Bosons with three-body repulsion on the cross-linked ladder at filling 1

Each site of the infinite cross-linked ladder (two legs, with both diagonals in every square) holds any number of bosons, n = b†b. A site has 2 leg bonds, 1 rung bond and 2 diagonal bonds.
H = −Σ_leg K_ij − ½ Σ_rung K_ij − ¼ Σ_diagonal K_ij + Σ u_i, with K_ij = b_i†b_j + h.c. and u = −4n(n − 1) + 10n(n − 1)(n − 2).
Bound e, the lowest energy per site at mean density ⟨n⟩ = 1.

Bounds and percentage ranges are rounded outwards (lower ends down, upper ends up). Gaps and other percentages come from the printed numbers.

Anderson's bound writes H as a sum of overlapping cluster Hamiltonians h, each at least its lowest level. A chemical potential handles the density: replacing u by v = u + 3.4n shifts e by 3.4. Each h conserves N = Σ n, so small N can be diagonalized (levels at or near the minimum are rounded down, to certified floors). For the tail of large N, h is bounded by a sum of one-site floors, since ±K_ij ≤ n_i + n_j.
A leg bond has h = −K₁₂ + (1/3)(v₁ + v₂). On |1, 1⟩, |2, 0⟩ (symmetrized) it is [34/15, −2; −2, −0.4]. For N = 0…4 the lowest levels are 0, 0.133, −1.4704, −1.445, −1.469. For whole n the floor is (10/3)n³ − (34/3)n² + (122/15)n ≥ 10n − 22.4 on each end, so h ≥ 10N − 44.8, which is at least 5.2 from N = 5 on.
A rung bond has 1/2 times the h of a leg bond.
A diagonal bond has 1/4 times the h of a leg bond.
So e ≥ −3.4 − 1.4704 + 1/2 × (−0.7352) − 0.3676 ≥ −5.606.

For the star of bonds around a site, let h be 0.53u + 2.48n at the centre, plus the mean of 0.32u + 1.58n − K over its 2 leg neighbours, plus 0.08u + 0.37n − 0.25K for its rung neighbour, plus the mean of 0.07u + 0.34n − 0.25K over its 2 diagonal neighbours. For N = 0…9 the lowest levels are 0, 0.146, −0.074, −0.046, −0.15, −0.142, −0.1798, −0.154, −0.154, −0.069, and none is below −0.013 from there to N = 14. For whole n the floor is 5.3n³ − 18.02n² + 13.7n ≥ 5n − 12.28 on the centre, 1.6n³ − 5.44n² + 4.13n ≥ 5n − 10.7 on each of 2 tips, 0.8n³ − 2.72n² + 2.04n ≥ 5n − 11.76 on one tip and 0.35n³ − 1.19n² + 0.885n ≥ 5n − 13.605 on each of 2 tips, so h ≥ 5N − 72.65, which is at least 2.35 from N = 15 on. The stars add up to H with u replaced by u + 4.77n, so e ≥ −4.77 − 0.1798 ≥ −4.950.

Trial states bound e from above. The best Gutzwiller product of one-site states that was found has probabilities P(0), P(1), … ≈ 0.364, 0.275, 0.359, 0.002, <0.001, … with |⟨b⟩| = 0.81. From its unrounded amplitudes, on-site energy −2.787 and hopping −1.973 give e ≤ −4.760. Products of clusters of 2 sites, holding 1/2 of the leg bonds, give −4.786. Matrix-product states of bond dimension 2, 4, 8 and 12 give −4.806, −4.832, −4.845 and −4.847.

In the table, a cluster's bonds first have equal weights within a class, each with its share of its ends. Then each u, n and bond gets its own weight. The chemical potential is optimized for every entry. Sectors up to the listed N are certified one by one, on symmetric states, which hold the lowest level by Perron–Frobenius. A star's rim is the bonds among its tips. A 4-clique is four mutually bonded sites, and also counts as two triangles on one bond. Gaps from the reweighted bounds to −4.847 are relative to T = 2.05, the size of the hopping energy in the matrix-product state.
clusters | sites | N ≤ | states in the largest sector | e ≥ (equal) | e ≥ (reweighted) | gap | seconds
bonds | 2, 2, 2 | 24 | 13 | −5.606 | −5.606 | 37% | 0.3
triangles | 3 | 8 | 45 | −5.195 | −5.176 | 16% | 0.2
4-cliques | 4 | 10 | 76 | −5.114 | −5.114 | 13% | 0.08
two triangles on one bond | 4, 4, 4 | 10 | 161 | −5.090 | −5.041 | 9.5% | 1
stars | 6 | 15 | 5016 | −4.956 | −4.949 | 5.0% | 4
stars with their rims | 6 | 15 | 3936 | −4.940 | −4.933 | 4.2% | 2

Once averaged over the lattice's symmetries, a state has the same ⟨n⟩, ⟨u⟩ and ⟨K⟩ throughout each class, and reweighting exploits that. The optimum of the equally weighted stars with their rims has these uncertified averages:
part | averages | its best share of the class's u or K
α: 2 sites of degree 5 | ⟨n⟩ = 1.00, ⟨u⟩ = −2.858 | 0.58
β: 4 sites of degree 3 | ⟨n⟩ = 1.00, ⟨u⟩ = −2.893 | 0.42
4 leg bonds α–β | ⟨K⟩ = 1.42 | 1.00
1 rung bond α–α | ⟨K⟩ = 1.25 | 0.88
4 diagonal bonds α–β | ⟨K⟩ = 1.26 | 1.00
2 rung bonds β–β | ⟨K⟩ = 1.32 | 0.12
After reweighting, ⟨u⟩ = −2.865 on sites, ⟨K⟩ = 1.42 on leg bonds, ⟨K⟩ = 1.30 on rung bonds and ⟨K⟩ = 1.28 on diagonal bonds. Leaving the weights of n, of u or of the bonds unoptimized gives −4.938, −4.939 or −4.940. With all weights free, also making equivalent sites agree on every P(n) up to n = 4 adds nothing visible. At the reweighted optimum (−4.933) the 6-site cluster has N = 6, and P(n) ≈ 0.372, 0.259, 0.367, 0.002, <0.001, … on a site of degree 5, against 0.364, 0.274, 0.360, 0.002, <0.001, … in the matrix-product state. Thus −4.933 ≤ e ≤ −4.847, and the Gutzwiller bound is too high by 4.2% to 8.5% of T.

With the hopping scaled by s, using reweighted stars with their rims:
s | e ≥ | Gutzwiller e ≤ | its largest |⟨b⟩|
1/4 | −4.036 | −3.999 | 0
1/2 | −4.171 | −4.017 | 0.43
3/4 | −4.471 | −4.309 | 0.73
5/4 | −5.484 | −5.280 | 0.85
3/2 | −6.080 | −5.839 | 0.87
2 | −7.343 | −7.026 | 0.90
As e is concave in s, the true hopping energy at s = 1 is at least (−6.08 + 4.847)/0.5 = −2.466 and at most (−4.847 + 4.471)/0.25 = −1.504.